Two qubits with antisymmetric exchange, and two modes with transverse and longitudinal coupling

With Pauli matrices X, Y, Z and untruncated oscillators a and b, in units of a's quantum,
H = 0.5(Z₁ + Z₂) − 0.25(X₁Z₂ − Z₁X₂) + a†a + 1.5b†b + 0.4(X₁ − X₂)(a + a†) + 0.5(Z₁ + Z₂)(b + b†).
Bound the ground energy E from below, by sums of squares and by constraints on the ground state's moments.

Bounds are rounded outwards (lower ones down, upper ones up). Gaps and percentages come from the printed numbers, unless stated otherwise.

H is real. A Ritz state with up to 10 quanta gives E ≤ −1.8718755, which is S ≈ 0.754 below the uncoupled level at −1.118. Dropping the squares A†A with A = 0.4(X₁ − X₂) + a and 1.5A†A with A = (1/3)(Z₁ + Z₂) + b leaves −49/75 + 0.5(Z₁ + Z₂) + 0.32X₁X₂ − 0.25(X₁Z₂ − Z₁X₂) − (1/3)Z₁Z₂, so E ≥ −2.0995, a gap of 0.30 S.

Any other squares A†A may be dropped too, if what remains acts on the qubits alone. Letting A combine a, a†, b, b† and qubit operators of the same symmetry gives −1.8943, closing 90% of that gap. Further terms in A, the best pair first, with the runners-up in brackets:
iY₁a and iY₁a†: −1.8862, 94% closed (in their place, the pair with iY₂a would reach about −1.8862 and that with iY₁b −1.8862).
Z₁b and Z₁b†: −1.8769, 98% closed (in their place, the pair with iY₁X₂b would reach about −1.8803 and that with Y₁Y₂b −1.8806).
X₁a and X₁a†: −1.8746, 99% closed (in their place, the pair with Z₁a would reach about −1.8748 and that with iY₁X₂b −1.8753).
Y₁Y₂b and Y₁Y₂b†: −1.8732, 99% closed (in their place, the pair with iY₁X₂b would reach about −1.8733 and that with iX₁Y₂b −1.8733).

Pruned and rounded, such a certificate is H = R + Σ Qᵢⱼvᵢ†vⱼ, with Q positive semidefinite and given by its lower triangle:
v = (X₁, iY₁, Z₁, X₂, iY₂, Z₂, Z₁Z₂, a, a†, b),
Q = [0.277; −0.228, 0.23; −0.001, 0.008, 0.173; −0.204, 0.173, 0.02, 0.277; 0.173, −0.187, −0.022, −0.228, 0.23; −0.02, 0.022, 0.166, 0.001, −0.008, 0.173; 0.067, −0.095, −0.009, −0.067, 0.095, −0.009, 0.058; 0.307, −0.11, 0.009, −0.307, 0.11, 0.009, −0.057, 0.936; 0.093, −0.11, −0.009, −0.093, 0.11, −0.009, 0.057, 0, 0.064; 0, 0, 0.5, 0, 0, 0.5, 0, 0, 0, 1.5].
Expanding reproduces H's terms with oscillators, for example:
X₁a: 0.307 + 0.093 = 0.4
X₂a: −0.307 − 0.093 = −0.4
Z₁b: 0.5
Z₂b: 0.5
a†a: 0.936 + 0.064 = 1
b†b: 1.5
iY₁a: 0.11 − 0.11 = 0
Z₁a: 0.009 − 0.009 = 0
iY₂a: −0.11 + 0.11 = 0
Z₂a: 0.009 − 0.009 = 0
What remains is R = −1.482 − 0.016(X₁ − X₂) + 0.062(Z₁ + Z₂) + 0.408X₁X₂ − 0.02(X₁Z₂ − Z₁X₂) + 0.374Y₁Y₂ − 0.332Z₁Z₂, whose lowest eigenvalue gives E ≥ −1.944. This short version closes 68% of the first gap.

Allowing every A that is linear in the oscillators is the same as minimizing ⟨H⟩ over moments of degree 2 with all ⟨A†A⟩ ≥ 0, and gives −1.87211. An eigenstate also has ⟨[H, O]⟩ = 0, which that optimum violates. Of the most violated cases, these four gain most, with shares from unrounded bounds:
[H, Z₁Z₂b] = −0.5(Z₁ + Z₂) + 0.5i(Y₁b − Y₂b) − 1.5Z₁Z₂b − 0.8i(Y₁Z₂ab + Y₁Z₂a†b − Z₁Y₂ab − Z₁Y₂a†b) has the mean −0.0029. Imposed alone, it closes 1.4% of what is left.
[H, Z₂b] = −0.5 − 0.5Z₁Z₂ − 1.5Z₂b − 0.5iZ₁Y₂b + 0.8i(Y₂ab + Y₂a†b) has the mean 0.0018. Imposed alone, it closes under 1% of what is left.
[H, Z₁b] = −0.5 − 0.5Z₁Z₂ − 1.5Z₁b + 0.5iY₁Z₂b − 0.8i(Y₁ab + Y₁a†b) has the mean 0.0018. Imposed alone, it closes under 1% of what is left.
[H, X₁X₂b] = 0.5i(X₁Y₂ + Y₁X₂) + 0.5i(Y₁b − Y₂b) − 1.5X₁X₂b + i(X₁Y₂b + Y₁X₂b) + i(X₁Y₂b² + X₁Y₂b†b + Y₁X₂b² + Y₁X₂b†b) has the mean −0.0031. Imposed alone, it closes under 1% of what is left.
A ground state has ⟨O†[H, O]⟩ ≥ 0 as well, since O cannot lower its energy. The cases that limit the fourth moments are
O = a²: ⟨0.8(X₁a†²a − X₂a†²a) + 2a†²a²⟩ ≤ 0.
O = ab: ⟨0.5(Z₁a†b†a + Z₂a†b†a) + 0.4(X₁a†b†b − X₂a†b†b) + 2.5a†b†ab⟩ ≤ 0.
O = b²: ⟨Z₁b†²b + Z₂b†²b + 3b†²b²⟩ ≤ 0.

In the table O runs over the products whose commutator fits the degree, and ⟨Oᵢ†[H, Oⱼ]⟩ is a positive matrix.
constraints | moments | lower bound | gap/S | time
degree 2: squares | 125 | −1.87211 | 3.1e-4 | 20 ms
and [H, O] | 125 | −1.87206 | 2.4e-4 | 20 ms
and O†[H, O] | 125 | −1.87206 | 2.4e-4 | 50 ms
degree 4: squares alone | 571 | −1.87211 | 3.1e-4 | 0.9 s
and O†[H, O] for O = a², ab, b² | 571 | −1.871893 | 2.3e-5 | 0.7 s
and [H, O] | 571 | −1.871888 | 1.7e-5 | 1 s
and O†[H, O] | 571 | −1.8718770* | 2.0e-6 | 2 s
*Proved, but the solver was too inaccurate to tell whether these constraints give more.
Squares of degree 4 alone gain nothing, as their quartic terms cannot cancel. The solver's residuals are bounded with the ground state's ‖aᵏψ‖ ≤ 0.8ᵏ and ‖bᵏψ‖ ≤ (2/3)ᵏ, which follow from taking those powers for O. Maximizing ⟨H⟩ under the last row's constraints gives E ≤ −1.8718740 with no trial state.

With ⟨H⟩ held below the Ritz bound, the sixth row encloses these moments of the equal mixture of ground states:
moment | first row's optimum (uncertified) | proved
⟨Z₁⟩ | −0.900 | [−0.9007, −0.9005]
⟨Z₂⟩ | −0.900 | [−0.9007, −0.9005]
⟨X₁Z₂⟩ | 0.315 | [0.3143, 0.3146]
⟨Z₁X₂⟩ | −0.315 | [−0.3146, −0.3143]
⟨X₁a⟩ | −0.221 | [−0.2206, −0.2204]
⟨X₂a⟩ | 0.221 | [0.2204, 0.2206]
⟨Z₁b⟩ | −0.565 | [−0.5653, −0.5651]
⟨Z₂b⟩ | −0.565 | [−0.5653, −0.5651]
⟨a²⟩ | 0.177 | [0.1763, 0.1765]